Rydberg blockade on a 14-site patch of the square lattice, at detuning Δ = 3

14 atoms sit on a square grid of spacing 1 (dots are empty):
  .  1  2
  .  3  4
  5  6  7
  8  9 10
  . 11 12
  . 13 14
A radius of 2.1 blockades 43 pairs. No such pair may be doubly excited. In units of half the Rabi frequency, H = −Σ σˣᵢ − Δk on the allowed configurations, where k counts excited atoms and Δ = 3. Bound the lowest energy E₀.

Bounds, including those on Hψ/ψ, ⟨k⟩ and the cliques' levels, are rounded outwards (lower ones down, upper ones up). Widths come from the printed bounds.

Keeping the blockade only inside the cliques {1,2,3,4}, {5,7}, {6,8,9,10,11}, {12,13,14} enlarges the space, which can only lower the energy. Each clique is then a superatom whose drive grows as √size, with lowest level −(3 + √(9 + 4×5))/2 > −4.193, −(3 + √(9 + 4×4))/2 = −4, −(3 + √(9 + 4×3))/2 > −3.792 and −(3 + √(9 + 4×2))/2 > −3.562, so E₀ ≥ −4.193 − 4 − 3.792 − 3.562 = −15.547.

Off-diagonal elements are ≤ 0, so E₀ ≥ min Hψ/ψ for any ψ > 0 (Barta). The N(k) configurations with k excitations leave at most F(k) atoms free to be excited. Take ψ = 1.11ᵏ. Then Hψ/ψ (last column) is lowest for an excited set that leaves the most free:
k | N | such a set | its free atoms | F | −k/1.11 − 3k − 1.11F ≥
0 | 1 | {} | {1…14} | 14 | −15.54
1 | 14 | {1} | {5,7…14} | 9 | −13.9
2 | 48 | {1,5} | {10…14} | 5 | −13.36
3 | 42 | {1,7,8} | {13,14} | 2 | −13.93
4 | 4 | {1,5,10,13} | {} | 0 | −15.61
So this ψ gives E₀ ≥ −15.61. From above, ψ = 6.5ᵏ weights the rows by N×42.25ᵏ, mostly k = 3 (19.8%) and k = 4 (79.7%). The unrounded weights give ⟨k⟩ ≥ 3.79119, so E₀ ≤ −(3 + 2/6.5)⟨k⟩ ≤ −12.54.

Now let ψ be any function of k. Barta gives E₀ ≥ −14.47 if every ratio r(k) = ψ(k+1)/ψ(k) has F(k)r(k) ≤ 14.47 − 3k − k/r(k−1). Rounding each down:
  r(0) = 14.47/14 → 1.033
  r(1) = (14.47 − 3 − 1/1.033)/9 → 1.166
  r(2) = (14.47 − 6 − 2/1.166)/5 → 1.35
  r(3) = (14.47 − 9 − 3/1.35)/2 → 1.623
and finally 14.47 − 12 − 4/1.623 ≈ 0.0054 ≥ 0. This is a tridiagonal eigenproblem with squared off-diagonals (k+1)F(k) = 14, 18, 15, 8. Rayleigh's upper bound replaces F(k) by its mean (k+1)N(k+1)/N(k), giving 14, 2²×48/14 ≈ 13.7, 3²×42/48 ≈ 7.88, 4²×4/42 ≈ 1.52.

Or each excited atom brings its own factor:
atoms | neighbours | factor | true occupation ≈
1, 13 | 1: {2,3,4,6} | 1.53 | 0.69
2, 14 | 2: {1,3,4,7} | 1.53 | 0.20
5, 8 | 5: {3,6,7,8,9} | 1.55 | 0.45
4, 12 | 4: {1,2,3,6,7,10} | 0.49 | 0.001
3, 11 | 3: {1,2,4,5,6,7,9} | 0.34 | 0.001
7, 10 | 7: {2…6,9,10,12} | 1.51 | 0.44
6, 9 | 6: {1,3,4,5,7…11} | 0.34 | 0.0003
Of the 109 configurations, none is worse than the first of these three:
  {2,6,12} excited, none free: −9 − 1/1.53 − 1/0.34 − 1/0.49 ≥ −14.636
  {4,5,11} excited, none free: −9 − 1/0.49 − 1/1.55 − 1/0.34 ≥ −14.628
  {2,5,10,13} excited, none free: −12 − 2/1.53 − 1/1.55 − 1/1.51 ≥ −14.615
So E₀ ≥ −14.636, against −15.61 with one factor.

Barta's and Rayleigh's bounds, each optimized separately, with parameters counted after symmetry and widths relative to the 1.5205 that driving provably gains below −12:
  ψ(k), from the two tridiagonal eigenvalues (4 parameters): [−14.4660, −12.7043], 116%
  a factor per excited atom (7 parameters): [−14.6102, −13.4024], 79%
  × a function of k (10 parameters): [−14.1393, −13.4120], 48%
  × a factor per free atom (17 parameters): [−13.5960, −13.5037], 6.1%
  × pair factors at distance 2 in the blockade graph (32 parameters, 0.1 s): [−13.5580, −13.5125], 3.0%
  eigenvector (all 109 configurations): [−13.5206, −13.5205]

Eigenvectors also give E₀ ≥ −12.64 at Δ = 2.75 and −14.4175 at 3.25. By concavity in Δ, the ground state's ⟨k⟩ lies between 4(13.5205 − 12.64) = 3.522 and 4(14.4175 − 13.5205) = 3.588. So a measurement finds one of the 4 maximum independent sets with probability ≥ ⟨k⟩ − 3 ≥ 0.522 (numerically 0.63).